Ten spin-polarized electrons in a three-dimensional parabolic dot

N = 10 spin-polarized electrons have H = Σ½(pᵢ² + rᵢ²) + ΣV(rᵢⱼ) on ℝ³, in oscillator units, with V = 10/r for each of 45 pair distances r. This is Hooke's atom with ω = 1/100 in atomic units. E is the ground-state energy.

Bounds are rounded outwards (lower ones down, upper ones up), and the constants in the tangent bound in the safe direction. Gaps come from the printed numbers.

Filling shells gives 1 × 1.5 + 3 × 2.5 + 6 × 3.5 = 30 for V = 0, of which 28.5 is internal. Keeping fractions x of the internal kinetic energy and y of the trap leaves 28.5√(xy).

Tangent: convexity in r² gives 1/r ≥ 3/(2 × 4.75) − r²/(2 × 4.75³). Over 45 pairs that uses 10 × 10/4.75³ ≤ 0.93309 of the trap, so E ≥ 1.5 + 28.5√0.06691 + 675/4.75, at least 150.97.

Pairs: give them 0.8 of the kinetic energy and 0.98 of the trap, as 1.6p²/10 + 0.98r²/20 + 10/r each. Its levels are certified to be at least 3.3797 in odd states. So E ≥ 1.5 + 28.5√(0.2 × 0.02) + 45 × 3.3797 ≥ 155.38. Giving them everything, as Hall and Post do, yields 155.65, which is better.

Onsager: centre a countercharge 10 on the centre of mass, ρ = 0, filling a ball of radius 4.75. Its potential is at least 15(1 − ρ²/67.6875)/4.75, and its self-energy is 60/4.75. Spreading each electron in a ball of radius 4.75/∛10 costs at most 0.9∛10/4.75. As field energy is positive, ΣV + 0.93308 × ½Σρᵢ² ≥ 10 × (18.947 − 4.082) up to rounding, so E ≥ 1.5 + 28.5√0.06692 + 148.650, at least 157.52.

From above, take the closed-shell determinant at internal frequency Ω. By relative quanta q, with 1/r in units of √(Ω/2π):
q | pairs | ⟨1/r⟩ | product
1 | 30 | 4/3 | 40.000
3 | 15 | 1 | 15.000
The sum is 55.000, so the energy is 1.5 + 14.25(Ω + 1/Ω) + 219.418√Ω, and Ω = 0.25 gives E ≤ 171.78.

Relative to the shift 171.78 − 30, the gaps are 15% for the tangent, 11% for pairs and 10% for Onsager, so 157.52 ≤ E ≤ 171.78.

For other N:
N | free | tangent point | tangent bound | radius | Onsager | Ω | upper
5 | 12.5 | 3.85 | 44.33 | 3.85 | 43.82 | 0.33 | 49.59
9 | 26.5 | 4.6 | 125.75 | 4.6 | 130.21 | 0.26 | 142.85
11 | 34.5 | 4.9 | 178.28 | 4.9 | 187.22 | 0.24 | 203.63
20 | 75 | 5.95 | 497.01 | 5.95 | 540.94 | 0.19 | 574.70